H in a magnetic field of 0.8 and in a tube of radius 4, odd in z: a moment bootstrap for the energy, and which identities to add

An electron moves at distance r from a charge 1 fixed at the origin, and at distance ρ from the z axis. A magnetic field of strength 0.8 is parallel to z. In the symmetric gauge, and with spin left out, it adds 0.8²/8 times the squared distance from the axis. A hard wall confines it to ρ ≤ 4. E is the lowest level with angular momentum 0 about the z axis that is odd in z. In atomic units
  H = −∇²/2 + V, with V = 2ρ²/25 − 1/r.
A large variational calculation gives E ≈ 0.156107 (computed). The task is to prove a lower bound without a basis set.

The configurations are 0 ≤ ρ ≤ r with ρ ≤ 4. The lowest state is unique and has no nodes beyond those that its symmetry forces, so it is χ times a function of r and ρ, where χ = z. As ∇²χ = 0, ∇²(χf) = χΔf, where Δf = ∇²f + 2∇χ·∇f/χ. Then
  |∇r|² = 1, |∇ρ|² = 1, ∇r·∇ρ = ρ/r, Δr = 4/r, Δρ = 1/ρ.

Let ψ be the lowest state, ⟨X⟩ the mean of X with weight |ψ|², and g = ∇ ln(ψ/χ). For any function f, ⟨f(H − E)⟩ = 0, which after integrating by parts reads
  ⟨f|g|²/2 + f(V − E) − Δf/4⟩ = 0.
For any vector field Y, integrating by parts gives
  ⟨Y·g + div Y/2⟩ = 0,
where div includes the weight |χ|², so that div(h∇v) = ∇h·∇v + hΔv. Here Y and ∇f must stay bounded near the charges, have no jumps, and grow at most like a power, so that no boundary term is left. The bootstrap keeps a few of these identities, forgets that they come from a wave function, and allows any probability distribution of the configuration and of g that satisfies them. The bound is the lowest energy of any allowed distribution. An identity that this distribution already satisfies can't improve it alone. One that it violates may not either, if other distributions tie with it. To prove a bound, add the identities with multipliers, so that f and Y become sums. Completing the square in g gives
  ⟨f(V − E) − Δf/4 + div Y/2 − |Y|²/(2f)⟩ ≤ 0, provided that f ≥ 0.
So if the function in these brackets is nowhere negative with E₀ in place of E, then (E − E₀)⟨f⟩ ≥ 0, and E ≥ E₀. “Proved” means that this was verified rigorously for all configurations by Bernstein subdivision. Proved bounds are rounded down, and the gaps and their percentages come from the bounds and E as printed. Limits are for ε → 0⁺, and a vanishing probability can still add to a mean that is large there. The distributions are rounded, so they meet even the kept identities only to within about 3% of their terms.

Each round scans a list of 16 simple identities for single additions, taking each f with its matching Y. It also looks for groups, by adding all the identities up to some degree and, if they gain, dropping the least useful in turn. It sets aside additions that gain too little, are numerically doubtful, or would bring more than 6 new identities or 17 in all. Of the rest it keeps the one with the largest estimate of ln(old gap/new gap)/(n + 1), even if another has a better bound. Here n is the number of identities added, and the gap is to the computed E. Any other additions shown are picked afterwards, and only if their bounds are worse and don't nearly tie. The tests on the distributions also come afterwards, and play no part in the choice.

Start with (1) and (2):
  (1) f = 1: ⟨|g|²⟩/2 + 2⟨ρ²⟩/25 − ⟨1/r⟩ − E = 0.
  (2) Y = ∇r: ⟨∇r·g⟩ + 2⟨1/r⟩ = 0.
With f = 1 and Y = 0.5∇r, E ≥ −0.13 is proved, which leaves a gap of 0.29 to the computed E.
The allowed distribution with the lowest energy is about this one (computed), which no wave function has:
  probability 1 at r = 5, ρ = 0 (along the axis), with g = −0.5∇r
  probability 0.05ε at r = ε, ρ = 0 (at the origin, along the axis), with g = −0.5∇r

Round 1. Some of the candidate identities, tested on this distribution with E = −0.13:
  (3) Y = ρ²∇r: ⟨ρ²∇r·g⟩ + 3⟨ρ²/r⟩ = 0.
    Here the left side is 0 + 0 ≈ 0.00.
  (4) f = r: ⟨r|g|²⟩/2 − ⟨1/r⟩ − 1 + 2⟨rρ²⟩/25 − E⟨r⟩ = 0.
    Here the left side is 0.63 − 0.25 − 1.00 + 0 + 0.65 ≈ 0.03.
  (5) Y = r∇r: ⟨r∇r·g⟩ + 5/2 = 0.
    Here the left side is −2.50 + 2.50 ≈ 0.00.
  (6) Y = ρ∇ρ: ⟨ρ∇ρ·g⟩ + 1 = 0.
    Here the left side is 0 + 1.00 ≈ 1.00.
Adding identities to those kept so far would give (computed):
  (3): no gain (meaning under about 1% of what is left to gain)
  (4) and (5): no gain
  (6): E ≥ 0.077
Keep (6). With f = 1 and Y = 0.55∇r + 0.23ρ∇ρ, E ≥ 0.075 is proved, which leaves a gap of 0.081.
The allowed distribution with the lowest energy is about this one (computed), which no wave function has:
  probability 0.66 at r = 1.63, ρ = 1.63 (perpendicular to the axis), with g = −0.55∇r − 0.375∇ρ
  probability 0.34 at r = 1/ε, ρ = 0 (far away, along the axis), with g = −0.55∇r

Round 2. Some of the candidate identities, tested on this distribution with E = 0.075:
  (7) f = ρ²: ⟨ρ²|g|²⟩/2 − 1 − ⟨ρ²/r⟩ + 2⟨ρ⁴⟩/25 − E⟨ρ²⟩ = 0.
    Here the left side is 0.75 − 1.00 − 1.08 + 0.37 − 0.13 ≈ −1.09.
  (3) as above.
    Here the left side is −1.62 + 3.23 ≈ 1.61.
  (8) f = r²: ⟨r²|g|²⟩/2 − 5/2 − ⟨r⟩ + 2⟨r²ρ²⟩/25 − E⟨r²⟩ = 0.
    Here the left side tends to +∞.
  (9) Y = r²∇r: ⟨r²∇r·g⟩ + 3⟨r⟩ = 0.
    Here the left side tends to −∞.
Adding identities to those kept so far would give (computed):
  (3) and (7): E ≥ 0.133
  (8) and (9): no gain
Keep (3) and (7). Leaving one of them out would give, for example (computed):
  (3) alone: E ≥ 0.110
  (7) alone: E ≥ 0.090
With f = 1 + 0.04ρ² and Y = (0.5 + 0.075ρ²)∇r + 0.299ρ∇ρ, E ≥ 0.133 is proved, which leaves a gap of 0.023.
The allowed distribution with the lowest energy is about this one (computed), which no wave function has:
  probability 0.67 at r = 1/ε + 0.6, ρ = 0.6 (far away, along the axis), with g = −0.52∇r − 0.177∇ρ
  probability 0.33 at r = 2.21, ρ = 2.21 (perpendicular to the axis), with g = −0.725∇r − 0.553∇ρ
  probability 0.24ε at r = ε, ρ = 0 (at the origin, along the axis), with g = −0.5∇r

Round 3. Some of the candidate identities, tested on this distribution with E = 0.133:
  (4) as above.
    Here the left side tends to +∞.
  (5) as above.
    Here the left side tends to −∞.
  (8) as above.
    Here the left side tends to +∞.
  (9) as above.
    Here the left side tends to −∞.
  (10) Y = ρ³∇ρ: ⟨ρ³∇ρ·g⟩ + 2⟨ρ²⟩ = 0.
    Here the left side is −4.58 + 3.71 ≈ −0.87.
Adding identities to those kept so far would give (computed):
  (4) and (5): no gain
  (8) and (9): no gain
  (10): E ≥ 0.1427
Keep (10). With f = 1 − 0.006ρ² and Y = (0.5 + 0.046ρ²)∇r + (0.2617ρ − 0.012ρ³)∇ρ, E ≥ 0.1424 is proved, which leaves a gap of 0.014.

Round 4. Some of the candidate identities:
  (11) f = rρ²: ⟨rρ²|g|²⟩/2 − ⟨r⟩ − 2⟨ρ²/r⟩ − ⟨ρ²⟩ + 2⟨rρ⁴⟩/25 − E⟨rρ²⟩ = 0.
  (12) Y = rρ²∇r: ⟨rρ²∇r·g⟩ + 7⟨ρ²⟩/2 = 0.
  (13) Y = rρ∇ρ: ⟨rρ∇ρ·g⟩ + ⟨r⟩ + ⟨ρ²/r⟩/2 = 0.
Adding identities to those kept so far would give (computed):
  (11) and (12): no gain
  (4), (5) and (13): E ≥ 0.1495
Keep (4), (5) and (13). Leaving one of them out would give, for example (computed):
  (4) and (5) alone: no gain
  (4) and (13) alone: E ≥ 0.1444
With f = 1 + 0.15r − 0.0291ρ² and Y = (0.577 + 0.106r + 0.014ρ²)∇r + (0.1674ρ + 0.06rρ − 0.013ρ³)∇ρ, E ≥ 0.1492 is proved, which leaves a gap of 0.0069.
One more round was tried, but did not end in a better proved bound.

With 9 identities, the gap is 2.4% of the first one.